Superlattice of three kinds of layer, with ε₁, ε₂, ε₃, ε₄, ε₅, ε₆ and ε₇

An infinite stack has layers of kinds A, B and C. A bracket is 1 if the layers that end at i match it, forwards or backwards, and 0 otherwise, where a dot matches any layer. The energy is the sum over i of w = ε₁[C] + ε₂[AB] + ε₃[AC] + ε₄[BC] + ε₅[A.B] + ε₆[B.C] + ε₇[BAC]. Bound the least energy per layer, E₀, over all sequences, for (ε₁, ε₂, ε₃, ε₄, ε₅, ε₆, ε₇) = (2, −3, 1, −1, −2, 2, −2), (6, −1, −5, 7, 7, −7, 3) and (1, 2, −1, 1, −2, −2, 1).

A sequence is a walk v → v′ on 9 states, the last two symbols, and w(x) is the cost of appending x. For any function u, u(v′) − u(v) telescopes, so E₀ ≥ min [w + u(v′) − u(v)] over all steps. Any cycle's mean cost is an upper bound, and the best u reaches the minimum mean cycle.

For (2, −3, 1, −1, −2, 2, −2), no step is cheaper than appending B to AA, so E₀ ≥ −3 − 2 = −5. Howard's policy iteration chooses one step p from each state, at first the cheapest. It keeps the best cycle, reroutes the states that miss it, and solves u(v) = w − (cycle mean) + u(v′) along p. The next round takes the steps of least w + u(v′). The table gives each round's p, after rerouting, and its u.

v | w(A) | w(B) | w(C) | p₁ | u₁ | p₂ | u₂
AA | 0 | −5 | 3 | B | −2 | B | 0
AB | −3 | −2 | 1 | A | 0 | B | 3/2
AC | 1 | −3 | 2 | B | 0 | B | 5/2
BA | −2 | −3 | 3 | B | 0 | A | 3/2
BB | −5 | 0 | 3 | A | −2 | A | 0
BC | −1 | −1 | 4 | A | 2 | A | 9/2
CA | 0 | −3 | 3 | B | 0 | B | 2
CB | −3 | 2 | 1 | A | 0 | A | 2
CC | 1 | 1 | 2 | A | 4 | A | 13/2

Gaps are relative to the full range of the energy per layer, from the minimum to the maximum mean cycle, 6.
Round 1: repeating (AB) gives E₀ ≤ −3. A worst step, AB → BB, gives E₀ ≥ −2 − 2 = −4, a gap of 17%.
Round 2: repeating (BBAA) gives E₀ ≤ −7/2. Take u = u₂. Then no excess Δ = w + u(v′) − u(v) + 7/2 is negative:

v | u | Δ(A) | Δ(B) | Δ(C)
AA | 0 | 7/2 | 0 | 9
AB | 3/2 | 1/2 | 0 | 15/2
AC | 5/2 | 4 | 0 | 19/2
BA | 3/2 | 0 | 1/2 | 15/2
BB | 0 | 0 | 7/2 | 11
BC | 9/2 | 0 | 0 | 19/2
CA | 2 | 3/2 | 0 | 7
CB | 2 | 0 | 7/2 | 7
CC | 13/2 | 0 | 0 | 11/2

Δ vanishes along BB → BA → AA → AB → BB, which repeats (AABB), so E₀ = (ε₂ + 2ε₅)/2 = −7/2. No other cycle ties. A cheapest fault, …(AABB) ABB (AABB)…, pays 1/2 on BA → AB. Now vary ε₂ alone. As E₀ is concave, certificates at the crossings and limits (not shown) prove the whole table.

a ground state | E₀ | range
(AB) | ε₂ | ε₂ ≤ −4
(AABB) | (ε₂ − 4)/2 | −4 ≤ ε₂ ≤ 4
(A) | 0 | ε₂ ≥ 4

For (6, −1, −5, 7, 7, −7, 3), no step is cheaper than appending B to CB, so E₀ ≥ −7.

v | w(A) | w(B) | w(C) | p₁ | u₁
AA | 0 | 6 | 1 | C | 3/2
AB | −1 | 7 | 13 | A | 0
AC | −5 | 14 | 6 | A | −3
BA | 7 | −1 | −3 | C | −5/2
BB | 6 | 0 | 6 | A | 7
BC | 2 | 7 | −1 | C | −1/2
CA | 0 | −5 | 1 | B | −3/2
CB | −1 | −7 | 13 | A | 0
CC | −5 | 0 | 6 | A | −3

Round 1: repeating (ACAB) gives E₀ ≤ −7/2. Take u = u₁. Then no excess Δ = w + u(v′) − u(v) + 7/2 is negative:

v | u | Δ(A) | Δ(B) | Δ(C)
AA | 3/2 | 7/2 | 8 | 0
AB | 0 | 0 | 35/2 | 16
AC | −3 | 0 | 41/2 | 19/2
BA | −5/2 | 29/2 | 5 | 0
BB | 7 | 0 | 7/2 | 2
BC | −1/2 | 9/2 | 11 | 0
CA | −3/2 | 13/2 | 0 | 3
CB | 0 | 0 | 7/2 | 16
CC | −3 | 0 | 13/2 | 19/2

Δ vanishes along AC → CA → AB → BA → AC, which repeats (ABAC), so E₀ = (ε₁ + 2ε₂ + 2ε₃ + 2ε₆ + 2ε₇)/4 = −7/2. No other cycle ties. A cheapest fault, …(ABAC) AC (ABAC)…, pays 3 on CA → AC. Now vary ε₂ alone.

a ground state | E₀ | range
(AB) | ε₂ | ε₂ ≤ −6
(ABAC) | (ε₂ − 6)/2 | −6 ≤ ε₂ ≤ 2
(AC) | −2 | ε₂ ≥ 2

For (1, 2, −1, 1, −2, −2, 1), no step is cheaper than appending A to BC, so E₀ ≥ −1 − 2 = −3.

v | w(A) | w(B) | w(C) | p₁ | u₁ | p₂ | u₂ | p₃ | u₃
AA | 0 | 0 | 0 | A | 0 | B | 1 | B | 1
AB | 2 | −2 | 2 | B | −4 | B | 0 | B | −1/5
AC | −1 | −1 | 1 | A | −1 | B | 0 | B | 0
BA | −2 | 2 | −1 | A | −2 | A | 0 | A | 1/5
BB | 0 | 0 | 0 | A | −2 | C | 1 | C | 3/5
BC | −3 | 1 | −1 | A | −3 | A | 0 | A | −3/5
CA | 0 | 1 | 0 | A | 0 | B | 2 | C | 6/5
CB | 2 | −2 | 2 | B | −4 | B | 0 | B | −1/5
CC | −1 | −1 | 1 | A | −1 | B | 0 | B | 0

Gaps are relative to the full range, 16/5.
Round 1: repeating (A) gives E₀ ≤ 0. A worst step, AA → AB, gives E₀ ≥ −4, a gap of 125%.
Round 2: repeating (BCAB) gives E₀ ≤ −1. The worst step, CA → AC, gives E₀ ≥ −2, a gap of 31%.
Round 3: repeating (BBCAC) gives E₀ ≤ −6/5. Take u = u₃. Then no excess Δ = w + u(v′) − u(v) + 6/5 is negative:

v | u | Δ(A) | Δ(B) | Δ(C)
AA | 1 | 6/5 | 0 | 1/5
AB | −1/5 | 18/5 | 0 | 14/5
AC | 0 | 7/5 | 0 | 11/5
BA | 1/5 | 0 | 14/5 | 0
BB | 3/5 | 4/5 | 6/5 | 0
BC | −3/5 | 0 | 13/5 | 4/5
CA | 6/5 | 1 | 4/5 | 0
CB | −1/5 | 18/5 | 0 | 14/5
CC | 0 | 7/5 | 0 | 11/5

Δ vanishes along BC → CA → AC → CB → BB → BC, which repeats (ACBBC), so E₀ = (2ε₁ + 2ε₃ + 2ε₄ + 2ε₅ + 2ε₆)/5 = −6/5. No other cycle ties. A cheapest fault, …(ACBBC) ABBC (ACBBC)…, pays 4/5 on CA → AB. Now vary ε₄ alone.

a ground state | E₀ | range
(BC) | (1 + 2ε₄)/2 | ε₄ ≤ −9/2
(BBC) | (2ε₄ − 3)/3 | −9/2 ≤ ε₄ ≤ −3
(BBCC) | (ε₄ − 3)/2 | −3 ≤ ε₄ ≤ −1
(ACBBC) | (2ε₄ − 8)/5 | −1 ≤ ε₄ ≤ 3/2
(AABB) | −1 | ε₄ ≥ 3/2